The size of the ground state of the cut-off Coulomb potential, from energies alone

In the continuum in three dimensions, H = −½∇² + V(r) in atomic units, with V(r) = −1/(r + 1). Without its wavefunction, bound the ground state's kinetic energy ⟨T⟩, ⟨r²⟩, ⟨1/r⟩, the probability P of r < 3, and the polarizability α, defined by the second-order shift −½αF² under a potential Fz. Each gap is relative to the middle of its interval.

Bounds are rounded outwards (lower ones down, upper ones up), and the least transition energy Δ is rounded down. Gaps and other percentages come from the printed numbers.

Validated node counts give −0.18036706 < E < −0.18036705 for the ground state, and put the lowest p level above −0.08286243. So every dipole transition costs at least Δ = 0.0975046. The Thomas–Reiche–Kuhn sum Σ(Eₙ − E)|⟨n|z|0⟩|² = 0.5 then gives ⟨r²⟩ ≤ 1.5/Δ ≤ 15.384 and ⟨T⟩ ≥ 3Δ/4 ≥ 0.073128 (Bertlmann–Martin).

For any f, the ground-state energy E(δ) of H + δf is concave in δ, with slope ⟨f⟩ at 0. So ⟨f⟩ lies between (E(δ) − E)/δ and (E − E(−δ))/δ, which need only lower bounds on E(±δ) and the upper bound on E. A numerical wavefunction was used to choose the size of δ, but any δ gives valid bounds.

For f = T, which changes the mass:
δ | E(δ) above | lower | E(−δ) above | upper | gap
0.1 | −0.17163 | 0.087 | −0.19029 | 0.100 | 14%
0.02 | −0.1785330 | 0.0917 | −0.1822481 | 0.0941 | 2.6%
0.004 | −0.17999654 | 0.09262 | −0.18073944 | 0.09310 | 0.52%

For f = r², H − δf is unbounded below, which gives no upper bound:
δ | E(δ) above | lower
0.001 | −0.16802 | 12.3
0.0002 | −0.1776990 | 13.34
0.00004 | −0.17982277 | 13.607

For f = 1/r:
δ | E(δ) above | lower | E(−δ) above | upper | gap
0.02 | −0.171987 | 0.419 | −0.188997 | 0.432 | 3.1%
0.004 | −0.17867114 | 0.4239 | −0.18207295 | 0.4265 | 0.61%
0.0008 | −0.18002707 | 0.42497 | −0.18070744 | 0.42549 | 0.12%

For P, f is 1 inside r = 3 and 0 outside:
δ | E(δ) above | lower | E(−δ) above | upper | gap
0.02 | −0.170769 | 0.479 | −0.190755 | 0.520 | 8.2%
0.004 | −0.17838293 | 0.4960 | −0.18238278 | 0.5040 | 1.6%
0.0008 | −0.17996769 | 0.4992 | −0.18076768 | 0.5008 | 0.32%

From ⟨T⟩ ≤ 0.0931, Heisenberg's inequality gives ⟨r²⟩ ≥ 1.125/⟨T⟩ ≥ 12.083, and its Coulomb version gives ⟨1/r⟩ ≤ √(⟨T⟩/0.5) ≤ 0.43151. The first is exact for a Gaussian and the second for an exponential. At the uncertified true values, ⟨T⟩ ≈ 0.092862, ⟨r²⟩ ≈ 13.680 and ⟨1/r⟩ ≈ 0.42523, these two inequalities miss by 11% and 1.3%, while the sum rule misses ⟨r²⟩ by 12% and ⟨T⟩ by 21%.

Altogether 13.607 ≤ ⟨r²⟩ ≤ 15.384. Since α = 2Σ|⟨n|z|0⟩|²/(Eₙ − E), Cauchy–Schwarz with the sum rule gives α ≥ ⟨r²⟩²/2.25 ≥ 82 (Kirkwood), and replacing each denominator by Δ gives α ≤ 2⟨r²⟩/(3Δ) ≤ 106.

The same steps for other parameters, each with its own small δ:
- V = −1/(r + 0.25) has Δ = 0.20198 and 0.1514 ≤ ⟨T⟩ ≤ 0.2186, so 5.146 ≤ ⟨r²⟩ ≤ 7.427, which miss the uncertified 6.1797 by 17% and 20%. Concavity gives ⟨r²⟩ ≥ 6.137, so 16.7 ≤ α ≤ 24.6.
- V = −1/(r + 0.5) has Δ = 0.14687 and 0.1101 ≤ ⟨T⟩ ≤ 0.1491, so 7.545 ≤ ⟨r²⟩ ≤ 10.22, which miss the uncertified 8.7920 by 14% and 16%. Concavity gives ⟨r²⟩ ≥ 8.747, so 34.0 ≤ α ≤ 46.4.
- V = −1/(r + 2) has Δ = 0.059267 and 0.04445 ≤ ⟨T⟩ ≤ 0.0537, so 20.94 ≤ ⟨r²⟩ ≤ 25.31, which miss the uncertified 23.143 by 9.5% and 9.4%. Concavity gives ⟨r²⟩ ≥ 23.07, so 236 ≤ α ≤ 285.
- V = −1/(r + 5) has Δ = 0.027211 and 0.02040 ≤ ⟨T⟩ ≤ 0.02336, so 48.15 ≤ ⟨r²⟩ ≤ 55.13, which miss the uncertified 51.847 by 7.1% and 6.3%. Concavity gives ⟨r²⟩ ≥ 51.69, so 1187 ≤ α ≤ 1351.
- V = −1/(r + 20) has Δ = 0.0068237 and 0.005117 ≤ ⟨T⟩ ≤ 0.005558, so 202.4 ≤ ⟨r²⟩ ≤ 219.9, which miss the uncertified 212.26 by 4.6% and 3.6%. Concavity gives ⟨r²⟩ ≥ 211.9, so 19956 ≤ α ≤ 21484.